Two-sided bounds for a Dirac particle in the exponential well

In the continuum in two dimensions (ħ = c = 1, unit mass), the radial Dirac equations are G′ + κG/r = (1 + E − V)F and F′ − κF/r = (1 − E + V)G, with V = −3e^(−0.2r). Bound the lowest level above −1 for κ = −3/2 and κ = 1/2. Errors are relative to the binding energy 1 − E.

Bounds are rounded outwards (lower ones down, upper ones up). Errors come from the printed numbers.

Eliminating F shows that Q = ∫[(G′ + κG/r)²/(1 + E − V) + (1 − E + V)G²] dr vanishes on an eigenfunction. Its denominator is positive for E > −1, as V ≤ 0. Completing the square with any guess y(r) for −F/G gives Q ≥ ∫(1 + y²)(L − E)G² dr, where L = V + (1 − y² + y′ − 2κy/r)/(1 + y²). So E ≥ inf L. Since Q falls as E rises, any G with Q < 0 at a trial energy under 1 puts a level below it (Talman's minimax). Averages are taken in G². From a simple start, and with coefficients from convex optimization, each step adds the term that does best and can be rounded and proved in interval arithmetic, with near ties going to the shorter formula. A few of the others, picked by rank, are compared with it, using unrounded and uncertified optima. The tables give L at a few radii, the lower bound's error, and the time to round and prove it. Errors are measured from the middle of a validated node count's interval.

Take κ = −3/2.
1. With y = 0.4, L = V + (0.84 + 1.2/r)/1.16 ≥ −0.81, tightest at r ≈ 1.5.
2. Adding e^(−0.2r) removes 98% of the error. That gain would be 99% as large with r/√(25 + r²) and 33% with r/(0.04 + r²). With y = 1.32 − 1.288e^(−0.2r), y′ + 3y/r = 3.96/r + 0.2576(r − 15)e^(−0.2r)/r and L ≥ −0.6475, tightest at r ≈ 0.89 and 2.4.
3. Adding r/(1 + r²) removes 35% of the error. That gain would be 86% as large with r e^(−5r) and 12% with 1/(0.5 + r). With y = 1.32 − 1.313e^(−0.2r) + 0.0366r/(1 + r²), y′ + 3y/r = 3.96/r + 0.2626(r − 15)e^(−0.2r)/r + 0.0732(2 + r²)/(1 + r²)² and L ≥ −0.6462, tightest at r ≈ 0.89 and 2.2.
A node count gives −0.643822 < E < −0.643821.
step | L(0.5) | L(1.1) | L(1.8) | L(2.8) | L(4) | error | time
1 | 0.08 | −0.74 | −0.79 | −0.62 | −0.37 | 10% | 10 ms
2 | −0.6278 | −0.6463 | −0.6456 | −0.6462 | −0.6237 | 0.22% | 0.1 s
3 | −0.6457 | −0.6460 | −0.6459 | −0.6438 | −0.6204 | 0.14% | 0.2 s
G = r^(3/2) e^(−r) has ⟨V⟩ = −30000/14641 ≈ −2.04904 and ⟨1²/(0.375 − V)⟩ ≈ 0.42401, whose sum is below −1.625, so E ≤ −0.625 (1.1%). G = r^(3/2) e^(−1.36√(r² + 2.25)) has ⟨V⟩ ≈ −2.0910797 and ⟨(1.36r/√(2.25 + r²))²/(0.35633 − V)⟩ ≈ 0.4473985, whose sum is below −1.64367, so E ≤ −0.64367 (0.0092%). The Schrödinger equation gives about −0.5994, rest mass included, which these bounds exclude even without the node count.

Take κ = 1/2.
1. With y = −0.64/r + 0.3, y′ − y/r = 1.28/r² − 0.3/r and L ≥ −0.9, tightest at r ≈ 0 and 1.5.
2. Adding e^(−0.2r) removes 98% of the error. That gain would be 99% as large with r/√(25 + r²). With y = −0.611/r + 1.18 − 1.2268e^(−0.2r), y′ − y/r = 1.222/r² − 1.18/r + 0.24536(5 + r)e^(−0.2r)/r and L ≥ −0.7267, tightest at r ≈ 0, 0.89 and 2.3.
3. Adding r/(1 + r²) removes 40% of the error. That gain would be 71% as large with r e^(−5r). With y = −0.59/r + 1.224 − 1.363e^(−0.2r) + 0.0937r/(1 + r²), y′ − y/r = 1.18/r² − 1.224/r + 0.2726(5 + r)e^(−0.2r)/r − 0.1874r²/(1 + r²)² and L ≥ −0.7253, tightest at r ≈ 0.52, 1.2 and 2.4.
A node count gives −0.723187 < E < −0.723186.
step | L(0.2) | L(0.85) | L(1.6) | L(2.6) | L(4) | error | time
1 | −0.43 | −0.69 | −0.89 | −0.72 | −0.38 | 10% | 70 ms
2 | −0.7076 | −0.7266 | −0.7248 | −0.7259 | −0.6935 | 0.20% | 0.1 s
3 | −0.6977 | −0.7246 | −0.7248 | −0.7250 | −0.7036 | 0.12% | 0.2 s
G = r^(3/2) e^(−1.1r) has ⟨V⟩ = −14641/6912 ≈ −2.11820 and ⟨(2/r − 1.1)²/(0.295 − V)⟩ ≈ 0.41278, whose sum is below −1.705, so E ≤ −0.705 (1.1%). G = r^(3/2) e^(−1.42√(r² + 2.25)) has ⟨V⟩ ≈ −2.1140223 and ⟨(2/r − 1.42r/√(2.25 + r²))²/(0.27697 − V)⟩ ≈ 0.3909912, whose sum is below −1.72303, so E ≤ −0.72303 (0.0091%).

Without the node counts, the best bounds above put E(1/2) − E(−3/2) between −0.0817 and −0.0768, which fixes the sign of this spin–orbit splitting.